Casimir inequalities for the spin-(½, 1) Heisenberg sawtooth chain

Each cell n ∈ ℤ has spins aₙ and bₙ of lengths ½ and 1 (ħ = 1), and

H = Σₙ [2 (aₙ·bₙ + bₙ·aₙ₊₁) + aₙ·aₙ₊₁].

Bound the ground-state energy per cell, e, in exact rationals by adding angular momenta.

Bounds and percentage ranges are rounded outwards (lower ends down, upper ends up), but a fraction's decimal after ≈ is rounded to the nearest. The gap and percentages come from the printed bounds.

Averaged over n, let x = ⟨aₙ·bₙ + bₙ·aₙ₊₁⟩/2 and y = ⟨aₙ·aₙ₊₁⟩, so that e = 4x + y. A block here is two groups of spins, with one coupling inside each and one between them. The pairs in a group of total length A add up to [A(A + 1) − Σs(s + 1)]/2, and groups of lengths A ≥ B have a scalar product in [−B(A + 1), AB]. A block's lowest level, averaged over its images under the lattice's symmetries, is a linear inequality on the means, and a linear program combines these.

Single bonds give x ≥ −1 and y ≥ −3/4, so e ≥ −4 − 3/4 = −19/4 = −4.75.

Blocks of three spins:
- a₂·(b₁ + b₂) ≥ −½×(2 + 1), so x ≥ −3/4 (the last optimum had −1).
- With a₁ + a₂ of length 0 or 1, b₁·(a₁ + a₂) + 2 a₁·a₂ is at least 0 − 3/2 = −3/2 or −2 + 1/2 = −3/2, so x + y ≥ −3/4 (was −7/4).
Then e = 3x + (x + y) ≥ −9/4 − 3/4 = −3. An optimal point is x = −3/4, y = 0. Such blocks of four, five or six gain nothing in x and y alone.

Bring in the uncoupled p = ⟨bₙ·bₙ₊₁⟩ and q = ⟨aₙ·bₙ₊₁ + bₙ·aₙ₊₂⟩/2, which must cancel in the end:
- With a₁ + b₁ + b₂ of length ½, 3/2 or 5/2, 5 a₂·(a₁ + b₁ + b₂) + a₁·b₁ + a₁·b₂ + b₁·b₂ is at least −15/4 − 2 = −23/4, −25/4 − 1/2 = −27/4 or −35/4 + 2 = −27/4, so 11x + 5y + p + q ≥ −27/4.
- With a₁ + b₁ of length ½ or 3/2, −3 b₂·(a₁ + b₁) + 2 a₁·b₁ is at least −3/2 − 2 = −7/2 or −9/2 + 1 = −7/2, so 2x − 3p − 3q ≥ −7/2.
Then e = (5/3)x + (1/5)(11x + 5y + p + q) + (1/15)(2x − 3p − 3q) ≥ −5/4 − 27/20 − 7/30 = −17/6 ≈ −2.8333. An optimal point is x = −3/4, y = 1/6, p = 1, q = −1/3.

All two-group blocks of up to six among seven consecutive spins (ordered a₁, b₁, a₂, …), with 9 unknowns, give e ≥ −2.8197 from 7 inequalities, a separate certificate that is not printed. The uncoupled p and q were picked with hindsight, by trying subsets of the means in this program's certificate.

From above, take products of blocks in which two groups at full length are coupled to their least total spin. The projection theorem gives the moments, and a bond between blocks has their product. Periods of 1, 2, 3 and 4 cells were searched.
- Single spins, repeated every cell: point a₁ up and b₁ down. Then x = −1/2 and y = 1/4, so e ≤ −7/4 = −1.75.
- Pairs, repeated every cell: couple b₁ with a₁ to total spin ½, pointing up, so that ⟨a₁·b₁⟩ = −1, ⟨bᶻ₁⟩ = 2/3 and ⟨aᶻ₁⟩ = −1/6. Then x = (−1 − 1/9)/2 = −5/9 and y = 1/36, so e ≤ −79/36 ≈ −2.1944.
- Up to five spins, repeated every two cells: couple b₁ + b₂ (spin 2) with a₁ + a₂ (spin 1) to total spin 1, pointing up, so that, for example, ⟨a₁·b₁⟩ = −3/4, ⟨bᶻ₁⟩ = 3/4 and ⟨aᶻ₁⟩ = −1/4. Then x = (−3×3/4 − 3/16)/4 = −39/64 and y = (1/4 + 1/16)/2 = 5/32, so e ≤ −73/32 ≈ −2.2813.

Numerically, locally translation-invariant density matrices on 9 spins certify e ≥ −2.73474 (2 s for the best cluster tried), and a matrix-product state of bond dimension 32 certifies e ≤ −2.73460 (0.7 s). The gap between the rational bounds −2.8197 (from all two-group blocks) and −73/32 is 0.538, about 20% of |e| ≈ 2.73460. By the numerical bounds, the rational lower bound's own error is 15 to 16% of that gap.

The matrix-product state has x = −0.7243, y = 0.1628, p = 0.8156 and q = −0.2614 (uncertified). Its excess over −17/6 is the sum of each inequality's slack times its multiplier:

inequality | slack | multiplier | product
x ≥ −3/4 | 0.0257 | 5/3 | 0.0428
11x + 5y + p + q ≥ −27/4 | 0.1509 | 1/5 | 0.0302
2x − 3p − 3q ≥ −7/2 | 0.3888 | 1/15 | 0.0259

These products, from the rounded means, add up to 0.0989.

With coupling J on the y bonds, e = 4x + Jy. Keep to coupled pairs. Other blocks then matter too:
- a₂·(a₁ + a₃) ≥ −½×(1 + 1), so y ≥ −1/2.

J | optimal x, y | e ≥
0 to 4 | −3/4, 0 | −3
4 to 8 | −1/4, −1/2 | −1 − (1/2)J